The occupation of π₅ in 3-chlorothiophene from energy bounds alone

3-Chlorothiophene, C₄H₃ClS, is the planar ring S–CH–C(Cl)–CH–CH, numbered 1 to 5 in that order, with Cl6 on C3. The ring atoms lie on a circle in the yz plane, with z pointing from its centre to S1 and numbers increasing from +z towards +y, and outside bonds are radial. It has S1–C2 = 1.72, C2–C3 = 1.38, C3–C4 = 1.42, C4–C5 = 1.38, C5–S1 = 1.72, C3–Cl6 = 1.74 and C–H = 1.09 Å. Ĥ is the Coulomb Hamiltonian of 8 π electrons (52 more are frozen) in 6 orbitals: π₁² π₂² π₃² π₄² of Hartree–Fock (RHF) in cc-pVDZ, and the 2 virtual π combinations closest to the STO-3G space. Its rounded integrals define a finite-basis problem, not the continuum one. Energies are in mEh, with totals counted from E(RHF) = −1010.227 Eh. The Fock levels are π₁ −558 (25% on C3), π₂ −478 (66% on Cl6), π₃ −350, π₄ −335 (29% on C2), π₅ 199 and π₆ 333 (38% on C4). Percentages are uncertified weights of orbitals on atoms and, below, of vectors in excitations i → a of the RHF determinant (only the largest are listed).

ψ is the lowest of 105 ¹A′ states (in Cs), and A is the occupation of π₅, the number of electrons in that orbital. Operators are projected on these states. Enclose ⟨A⟩ in ψ from the concavity of the lowest energy of Ĥ + λA, using a sharp floor under the second level and these trial states, found anew at each λ in fixed orbitals: Ritz vectors in the Hartree–Fock determinant's Krylov spaces. Bounds are rounded outwards. Widths are taken from the printed bounds; other table entries, intermediate steps and diagnostics use unrounded values.

As exceptions, the worked example's bounds on ⟨A⟩, its δ, each λ* and ratios quoted in the text come from the printed numbers. The Ritz bound U is rounded up, and Temple's L down.

The RHF value is 0. A's spectrum lies between A₋ = 0 and A₊ = 2. With ψ as a trial state, the lowest ¹A′ level of Ĥ + λA obeys E₀(λ) ≤ E₀(0) + λ⟨A⟩. So ⟨A⟩ is enclosed by a Ritz bound U ≥ E₀(0) and Temple's L = E − σ²/(β − E) ≤ E₀(±λ), where E and σ are a trial state's mean energy and spread. β is the second level (at λ = 0, 42% π₃ → π₅) rounded down, and is proved by an untimed Cholesky factorization after lifting the lowest state. λ is in mEh.

Krylov 4 (4 functions) has U = −46.601. At λ = 50, L = −43.2103 − 9.6178²/(283 + 43.2103) ≈ −43.494, so ⟨A⟩ ≥ (−43.494 + 46.601)/50 ≈ 0.062. At λ = −50, L = −50.9094 − 16.240²/(195 + 50.9094) ≈ −51.982, so ⟨A⟩ ≤ (−46.601 + 51.982)/50 ≈ 0.108.
λ | E | σ | β | L | ⟨A⟩
−200 | −75.972 | 48.1 | 32 | −97.378 | ≤ 0.254
−100 | −56.592 | 22.5 | 145 | −59.094 | ≤ 0.125
−50 | −50.909 | 16.2 | 195 | −51.982 | ≤ 0.108
−20 | −48.194 | 13.6 | 224 | −48.877 | ≤ 0.114
−10 | −47.378 | 12.9 | 233 | −47.972 | ≤ 0.138
0 | −46.601 | 12.2 | 242 | −47.120 | –
10 | −45.860 | 11.6 | 250 | −46.316 | ≥ 0.028
20 | −45.153 | 11.0 | 259 | −45.555 | ≥ 0.052
50 | −43.210 | 9.62 | 283 | −43.494 | ≥ 0.062
100 | −40.462 | 7.97 | 317 | −40.640 | ≥ 0.059
200 | −36.252 | 6.62 | 360 | −36.363 | ≥ 0.051

Summed over excited states, the uncertified curvature −E₀″(0) is χ = 2×0.125²/389 (20% π₃ → π₅) + 2×0.0730²/595 (43% π₄² → π₅²) + 2×0.241²/609 (23% π₃² → π₅²) + 2×0.0834²/781 (22% π₃ π₄ → π₅ π₆) + … ≈ 0.000396. If the uncertainty δ = U − L(0) = 0.519 and χ stayed constant, ±λ would give a width of 2δ/λ + χλ, which is least, 0.041, at λ* = √(1.038/0.000396) ≈ 51. Of the actual 0.046, rounding aside, about 44% comes from curvature, 42% from the errors of L and the rest from the error of U. Upper bounds E cannot replace L: doing so at λ = ±5 would claim [0.0750, 0.0768], and miss the true 0.0779.

For each trial space, trying round λ in a range set by λ*, the excitation gap and A's spread, and with the width in units of 0.0779, the distance from RHF's 0 to the uncertified true 0.0779:
trial | dimension | ms each | δ | λ* | best λ tried | lower | upper | width
RHF | 1 | <0.1 | 150 | 870 | 2000, −100 | A₋ | A₊ | 26
Krylov 2 | 2 | 0.2 | 16 | 280 | 500, −100 | 0.01 | 0.41 | 5.1
Krylov 4 | 4 | 0.6 | 0.52 | 51 | ±50 | 0.062 | 0.108 | 0.59
Krylov 6 | 6 | 0.9 | 0.042 | 15 | 20, −10 | 0.072 | 0.085 | 0.17
Krylov 8 | 8 | 1 | 0.0014 | 2.7 | ±2 | 0.0768 | 0.0790 | 0.028

From Krylov 4 to Krylov 8, δ shrinks 370-fold and the width 21-fold. The largest changes of occupation from RHF are π₁ −0.022, π₃ −0.041, π₄ −0.059, π₅ +0.078 and π₆ +0.049 (uncertified).